Electrons at fillings 1/4, 2/5 and 5/7 of graphene's N = 1 Landau level, with Yukawa repulsion

Spin-polarized electrons on the infinite plane are confined to graphene's N = 1 Landau level, with ν particles per flux quantum. Lengths are in magnetic lengths ℓ, and energies in e²/ℓ. The pair potential is v(r) = exp(−0.6r)/r, with transform v̂(k) = 2π/√(k² + 0.36). The level's form factor is F = 1 − (1/4)x, with x = k². We bound ε, the least interaction energy per particle less the uniform mean field, in this projected model.

Bounds are rounded outwards: lower ones and their terms down, and upper ones (the trial states' energies) up. Gaps and percentages come from the printed numbers.

The guiding centres Rⱼ have a structure factor s = ⟨|Σⱼ exp(ik·Rⱼ)|²⟩/N ≥ 0, averaged over angles and without the mean density's peak. Write x = k² and [f] = ∫s f exp(−x/2) dx. A particle has on average aₘ = 2ν − 2(−1)ᵐ + [Lₘ] ≥ 0 partners of relative angular momentum m, with Laguerre's Lₘ(x). The statistics make aₘ = 0 for even m. Pairs of holes can't be negative in number either, so aₘ ≥ 8 − 4/ν for odd m. With U = (1 − (1/4)x)² v̂/(4π), ε = ε₀ + [U]/2, where ε₀ = −½∫U exp(−x/2) dx = −0.24131, rounded down. Since s ≥ 0, any W ≤ U has [W] ≤ [U]. A certificate is a W whose moment the constraints bound from below. Interval arithmetic proves each inequality for all x > 0.

Those are the pair constraints. For three-fermion operators O, ⟨O†O + OO†⟩ ≥ 0 gives matrix conditions on the same unknowns. T2 is for a pair with odd m and a hole with angular momentum j about it, up to some m + j. Its diagonal is aₘ/4 + [ψ] ≥ 1, where ψ = 2(i!/(i + l)!) xˡ Lᵢ⁽ˡ⁾(x)² exp(−x/2), i = min(m, j) and l = |m − j|. T1 is for three particles, up to some total angular momentum, and starts with 3a₁ + a₃ ≥ 16 − 16/(3ν).

ν = 1/4. Use T2 for m = 1 and j = 2, with ψ = x(2 − x)² exp(−x/2).
W = 0.2225L₀ + 0.10305L₁ + 0.0369L₂ + 0.0036L₃ + 0.0166ψ = 0.36605 − 0.18765x + 0.0477x²/2 − 0.0036x³/6 + 0.0166ψ ≤ U

x | 0.5 | 1 | 2 | 4 | 7.1 | 11.1 | 15
U | 0.4128 | 0.2412 | 0.0814 | 0 | 0.1100 | 0.4653 | 0.9648
W | 0.2927 | 0.2117 | 0.0814 | −0.0054 | 0.1093 | 0.4604 | 0.9158

So [W] = 0.3221 − 0.7321ν + 0.0989a₁ + 0.0036a₃ + 0.0166(a₁/4 + [ψ] − 1), and ε ≥ −0.24131 + 0.06953 = −0.17178.

ν = 2/5.
W = 0.2067L₀ + 0.0887L₁ + 0.0395L₂ + 0.0071L₃ = 0.342 − 0.189x + 0.0608x²/2 − 0.0071x³/6 ≤ U

x | 0.5 | 1 | 2 | 2.8 | 4 | 7.2 | 10 | 15
U | 0.4128 | 0.2412 | 0.0814 | 0.0253 | 0 | 0.1164 | 0.3495 | 0.9648
W | 0.2550 | 0.1822 | 0.0761 | 0.0252 | −0.0033 | 0.1155 | 0.3087 | 0.3533

So [W] ≥ 0.04613 + 0.0674a₁ + 0.0071(3a₁ + a₃ − 8/3), and ε ≥ −0.24131 + 0.02306 = −0.21825.

ν = 5/7.
W = 0.2459L₀ + 0.111L₁ + 0.0511L₂ + 0.0117L₃ + 0.0026L₄ + 0.0004L₅ = 0.4227 − 0.2607x + 0.1058x²/2 − 0.0261x³/6 + 0.0046x⁴/24 − 0.0004x⁵/120 ≤ U

x | 0.5 | 1 | 2.2 | 4 | 7.8 | 10 | 15 | 20.1
U | 0.4128 | 0.2412 | 0.0633 | 0 | 0.1580 | 0.3495 | 0.9648 | 1.791
W | 0.3050 | 0.2107 | 0.0632 | −0.0064 | 0.1566 | 0.3390 | 0.9053 | 1.579

So [W] ≥ 0.04458 + 0.111(a₁ − 12/5) + 0.0117(a₃ − 12/5) + 0.0004(a₅ − 12/5), and ε ≥ −0.24131 + 0.02229 = −0.21902.

Upper bounds come from Hartree–Fock states. Uniform occupation gives νε₀, and each density wave adds its direct energy less its exchange. Laughlin's 1/p state has aₘ = 0 for m < p, so its energy is at most the largest that the constraints then allow. Each crystal starts as named and is iterated towards self-consistency, which changes its pattern where marked. One crystal that converged poorly, and one with nearly the same aₘ as another, are left out.

State | ν = 1/4 | ν = 2/5 | ν = 5/7
uniform occupation | −0.0603 | −0.0965 | −0.1723
stripes | −0.1307 (period 4.4) | −0.1653 (period 4) | −0.2011 (period 4.2)
triangular Wigner crystal | −0.1533 | −0.1792 | −0.2098 (of holes)
Laughlin fluid | −0.0875 (1/3 with quasiholes) | – | –
triangular crystal of 2-particle bubbles | – | −0.1550 | −0.1893 (of holes)
triangular crystal of 3-particle bubbles | – | −0.1264 | −0.2032 (of holes, relaxed to another pattern)
domains of Laughlin's 1/3 and 2/3 | – | −0.1339 | –

Optimized lower bounds follow, first from the pair constraints up to a given m, and last with one group of them left out.

Constraints | ν = 1/4 | ν = 2/5 | ν = 5/7 | Time
s ≥ 0 alone | −0.2414 | −0.2414 | −0.2414 | –
m ≤ 1 | −0.2174 | −0.2370 | −0.2341 | 0.02 s
m ≤ 3 | −0.1727 | −0.2237 | −0.2194 | 0.04 s
m ≤ 5 | −0.1695 | −0.2207 | −0.2190 | 0.08 s
m ≤ 7 | −0.1695 | −0.2207 | −0.2188 | 0.05 s
m ≤ 11 | −0.1692 | −0.2196 | −0.2187 | 0.07 s
m ≤ 15 | −0.1689 | −0.2196 | −0.2186 | 0.1 s
m ≤ 19 | −0.1689 | −0.2195 | −0.2186 | 0.1 s
pairs and T1 to 15 | −0.1689 | −0.2167 | −0.2186 | 0.2 s
pairs and T2 to 4 | −0.1689 | −0.2195 | −0.2186 | 0.1 s
pairs and T2 to 10 | −0.1679 | −0.2101 | −0.2167 | 0.6 s
pairs and T1 to 15 and T2 to 16 | −0.1658 | −0.2089 | −0.2161 | 1.4 s
m ≤ 19 without the statistics' zeros | −0.1692 | −0.2234 | −0.2188 | –
m ≤ 19 without aₘ ≥ 0 | −0.2349 | −0.2362 | −0.2186 | –
m ≤ 19 without hole pairs | – | – | −0.2389 | –

With gaps relative to the best trial state's gain over uniform occupation:
At ν = 1/4, −0.1658 ≤ ε ≤ −0.1533 (13%); T1 and T2 close 20% of the gap that pairs leave.
At ν = 2/5, −0.2089 ≤ ε ≤ −0.1792 (36%); T1 and T2 close 26% of the gap that pairs leave.
At ν = 5/7, −0.2161 ≤ ε ≤ −0.2098 (17%); T1 and T2 close 28% of the gap that pairs leave.

The first amplitudes at the relaxations' optima are uncertified, and 0 means under 0.0005.

m | 1 | 3 | 5 | 7
pseudopotential Vₘ | 0.190 | 0.0536 | 0.0219 | 0.0112
ν = 1/4: aₘ with pair constraints | 0 | 0 | 0.60 | 5.27
with T1 and T2 | 0 | 0 | 2.27 | 1.18
in the best trial state | 0.06 | 0.54 | 1.42 | 1.78
ν = 2/5: aₘ with pair constraints | 0 | 2.04 | 4.33 | 0.11
with T1 and T2 | 0.06 | 2.97 | 1.78 | 0.76
in the best trial state | 0.58 | 2.01 | 2.11 | 1.28
ν = 5/7: aₘ with pair constraints | 2.40 | 2.40 | 3.49 | 3.83
with T1 and T2 | 2.40 | 2.61 | 3.43 | 2.88
in the best trial state | 2.45 | 2.76 | 3.12 | 3.10